Quantum free energy of a quartic oscillator at T = 1

With ħ and Boltzmann's constant 1, H = p²/2 + V on the whole line, and V = x⁴ + 2x². Bound F = −T ln Z, where Z = tr e^(−H/T).

Bounds are rounded outwards (lower ones down, upper ones up), and the gaps between them come from the printed numbers, unless stated otherwise.

Take a Gaussian state centred at 0 with variances 2/9 in x and 3/2 in p. By Wick, ⟨x⁴⟩ = 4/27 and ⟨x²⟩ = 2/9, so ⟨H⟩ = 3/4 + 4/27 + 4/9 = 145/108. The variances' product is (n + ½)² = 1/3, and that Bose occupation n gives the entropy S = (n + 1)ln(n + 1) − n ln n ≈ 0.2782. Any state has ⟨H⟩ − TS ≥ F (Gibbs–Bogoliubov), so F ≤ 1.0644.

Oscillator states |n⟩ of frequency 5/2 have ⟨H⟩ = (6/25)n² + (229/100)n + 229/200, whose lowest values are 1.145, 3.675, 6.685, 10.175, 14.145. By Peierls's inequality their Boltzmann factors sum to at most Z, so all those with n ≤ 39 together give F ≤ 1.0647.

From below, V = (8/3)x² − 1/9 + P with P = (x² − 1/3)² ≥ 0. Dropping P lowers every level, and leaves a harmonic well with floor −1/9 and ω² = 16/3. The floor plus T ln(2 sinh(ω/2T)), about −0.11111 + 1.05009, gives F ≥ 0.9389.

Golden–Thompson, tr e^(A+B) ≤ tr e^A e^B, puts F above its classical value: Z ≤ √(T/2π) ∫e^(−V/T). The first factor is 0.398942, and interval arithmetic puts the integral at most 1.11956, so F ≥ 0.8060. Keeping ω²x²/2 with the kinetic energy, for ω = 5/2, Mehler's kernel gives Z ≤ √(ω/(2π sinh(ω/T))) ∫exp((κx² − V)/T) with κ = ω²/2 − Tω tanh(ω/2T) ≈ 1.004. The first factor is 0.25645, and with κ unrounded the integral is at most 1.36981, so F ≥ 1.0461.

Jensen's inequality for paths about their centroid (Feynman–Hibbs) smears V with variance 1/(12T) = 1/12 into x⁴ + (5/2)x² + 3/16. The same formula then bounds Z from below, with an integral of at least 0.85614, so F ≤ 1.0743. Binding paths to their centroid with frequency ω = 5/2 (Feynman–Kleinert) cuts the variance to v = (T/ω²)(u coth u − 1) ≈ 0.07577, where u = ω/2T, and adds T ln(sinh u/u) − ω²v/2 ≈ 0.01128. The potential is then about x⁴ + 2.455x² + 0.1800. Unrounded, it gives an integral of at least 0.868525, so F ≤ 1.0599.

Another split, picked for its gap in a larger basis, is V = 6x² − 4 + P with P = (x² − 2)². Now keep P, and let Π project on the harmonic well's lowest states. The levels of ΠHΠ bound F from above. Replacing P by the smaller PΠ(ΠPΠ)⁻¹ΠP (Bazley–Fox) bounds it from below, and changes only finitely many harmonic levels, so the rest sum exactly. Gaps are relative to the estimated mean energy above V's minimum, Δ ≈ 1.36.
states | F ≥ | F ≤ | gap/Δ | time
2 | 1.004 | 1.143 | 10% | <0.01 s
4 | 1.0581 | 1.0592 | 0.081% | <0.01 s
6 | 1.05827 | 1.05846 | 0.014% | <0.01 s
8 | 1.0582940 | 1.0582989 | 0.00036% | <0.01 s
12 | 1.0582944 | 1.0582945 | 7.4×10⁻⁶% | <0.01 s
With 8 states the first levels lie in [1.1419, 1.1420], [3.6394, 3.6395], [6.5008, 6.5017], [9.6335, 9.6344], [12.98, 13.05]. With the first split, 12 states would leave an unrounded gap of 0.00010% of Δ.

These are the bounds on F over a range of temperatures, with each simple method's parameters chosen anew.
T | harmonic: F ≥ | classical: F ≥ | Mehler: F ≥ | 12 states | Gaussian: F ≤ | Peierls: F ≤ | Hibbs: F ≤ | Kleinert: F ≤
4 | −2.150 | −1.738 | −1.649 | [−1.638, −1.637] | −1.568 | −1.599 | −1.636 | −1.637
2 | 0.278 | 0.352 | 0.494 | [0.507, 0.508] | 0.531 | 0.523 | 0.512 | 0.509
1 | 0.938 | 0.806 | 1.046 | [1.058, 1.059] | 1.065 | 1.065 | 1.075 | 1.060
1/2 | 1.049 | 0.727 | 1.121 | [1.138, 1.139] | 1.142 | 1.142 | 1.229 | 1.142
1/4 | 1.055 | 0.529 | 1.116 | [1.141, 1.142] | 1.146 | 1.145 | 1.610 | 1.145